Building the Kantorovich potential of six electrons on 7 sites of a kagome lattice

A finite lattice model has six electrons, at most two per site. Along two unit vectors at 60°, the sites are A (1,0), B (2,0), C (0,1), D (0,2), E (1,2), F (2,2), G (0,3):

   A B
  C
   D E F
    G

The Coulomb pair energy 60/r is rounded to w = 60, 35, 30, 23 at squared distances r² = 1, 3, 4, 7. A pair on one site has w = 90. The mean occupations are ρ = A 0.6, B 0.6, C 0.9, D 1.4, E 1.5, F 0.4, G 0.6. A plan is a mixture of configurations (lists of occupied sites) with these means, and V is the least mean repulsion of any plan. No quantum state with these occupations has less.

The pair energies are
   A  B  C  D  E  F  G
A 90 60 60 35 30 23 23
B    90 35 30 35 30 23
C       90 60 35 23 30
D          90 60 30 60
E             90 60 60
F                90 35
G                   90

Given any potential u on the sites, call a configuration's repulsion minus its sum of u its net energy. If c is the lowest of the 357 net energies, averaging gives V ≥ c + Σ u_i ρ_i. Start from u = 0. The lowest configurations are ABCFFG, ABCFGG, so V ≥ c = 60 + 60 + 23 + 23 + 23 + 35 + 30 + 30 + 23 + 23 + 23 + 30 + 90 + 35 + 35 = 543.

If every lowest configuration has at most k electrons in a set S, but ρ(S) > k, raising u on S by δ gains δ(ρ(S) − k), until a fuller configuration ties. Each step scans many sets for an S with a large gain. It lists the configurations that are lowest, then one that ties with them soonest and its present net energy. A site written twice counts double, and is raised by 2δ.
1. S = DEG has ρ = 3.5 but gets at most 2 from ABCFFG, ABCFGG. ABDFGG has 3 there, at 580, so δ = 37. Now u = (0, 0, 0, 37, 37, 0, 37), c = 469, V ≥ 598.5.
2. S = CDE has ρ = 3.8 but gets 1 from ABCFGG, ABDFGG. BCDEFG has 3 there, at 606 − 37 − 37 − 37 = 495, so δ = 26/2 = 13. Now u = (0, 0, 13, 50, 50, 0, 37), c = 456, V ≥ 634.9.
3. S = CDE has ρ = 3.8 but gets at most 3 from ABCFGG, ABDFGG, BCDEFG. BCCEEG has 4 there, at 663 − 13 − 13 − 50 − 50 − 37 = 500, so δ = 44. Now u = (0, 0, 57, 94, 94, 0, 37), c = 324, V ≥ 670.1.
4. S = A has ρ = 0.6 but gets none from BCCEEG, BCDEFG. ACDEFG has 1 there, at 624 − 57 − 94 − 94 − 37 = 342, so δ = 18. Now u = (18, 0, 57, 94, 94, 0, 37), c = 324, V ≥ 680.9.
5. S = ABDEG has ρ = 4.7 but gets 4 from ACDEFG, BCCEEG, BCDEFG. BCDEEG has 5 there, at 708 − 57 − 94 − 94 − 94 − 37 = 332, so δ = 8. Now u = (26, 8, 57, 102, 102, 0, 45), c = 292, V ≥ 686.5.
6. S = D has ρ = 1.4 but gets at most 1 from ACDEFG, BCCEEG, BCDEEG, BCDEFG. BCDDEF has 2 there, at 668 − 8 − 57 − 102 − 102 − 102 = 297, so δ = 5. Now u = (26, 8, 57, 107, 102, 0, 45), c = 287, V ≥ 688.5.
7. S = ACDE has ρ = 4.4 but gets at most 4 from ACDEFG, BCDDEF, BCDEEG, BCDEFG. ABCDEE has 5 there, at 690 − 26 − 8 − 57 − 107 − 102 − 102 = 288, so δ = 1. Now u = (27, 8, 58, 108, 103, 0, 45), c = 283, V ≥ 688.9.
8. S = ABCDG has ρ = 4.1 but gets 4 from ABCDEE, ABDDEE, ACDEFG, BCDDEF, BCDEEG. ABCDEG has 5 there, at 636 − 27 − 8 − 58 − 108 − 103 − 45 = 287, so δ = 4. Now u = (31, 12, 62, 112, 103, 0, 49), c = 267, V ≥ 689.3.
9. S = ACCDDEG has ρ = 7.3 but gets 7 from ABCDEE, ABCDEG, ABDDEE, ACDEFG, BCDDEF, BCDEEG. ACDEEG has 8 there, at 728 − 31 − 62 − 112 − 103 − 103 − 49 = 268, so δ = 1. Now u = (32, 12, 64, 114, 104, 0, 50), c = 260, V ≥ 689.6.

The lowest configurations can now be mixed into ρ, and such a plan attains the bound:
probability | configuration | repulsion | sum of u
0.3 | ACDEEG | 728 | 468
0.3 | BCDDEF | 668 | 408
0.1 | ABCDEG | 636 | 376
0.1 | ABDDEE | 740 | 480
0.1 | ACDEFG | 624 | 364
0.1 | BCDEEG | 708 | 448
Hence V = 0.3·728 + 0.3·668 + 0.1·636 + 0.1·740 + 0.1·624 + 0.1·708 = 689.6, which is 246.31 below the mean field, ½Σ_ij w_ij ρ_i ρ_j = 935.91. Relative to that 246.31, the gap was 60% initially, 22% after step 2, 1.3% after step 5, 0.28% after step 7 and 0.12% after step 8.

Since c doesn't depend on ρ, the same u is a tangent bound for every other density:
charge moved | tangent bound | exact | an optimal plan
0.2 from D to A | 689.6 − 0.2·82 = 673.2 | 673.2 | 0.3 ACDEFG + 0.2 ABCDEE + 0.1 ABCDEG + 0.1 ABDDEE + 0.1 ACDEEG + 0.1 BCDDEF + 0.1 BCDEEG
0.3 from A to F | 689.6 − 0.3·32 = 680 | 688 | 0.3 BCDEEG + 0.2 ACDEFG + 0.2 BCDDEF + 0.1 ADDEEF + 0.1 BCDEFG + 0.1 CDDEEF
0.4 from C to F | 689.6 − 0.4·64 = 664 | 673.8 | 0.4 BCDEFG + 0.3 ADDEEF + 0.1 ABDDEE + 0.1 ABDEEG + 0.1 ACDEFG
0.4 from F to D | 689.6 + 0.4·114 = 735.2 | 741.4 | 0.3 ACDDEE + 0.3 BCDDEG + 0.1 ABCDEG + 0.1 ABDDEG + 0.1 ACDEEG + 0.1 BCDDEE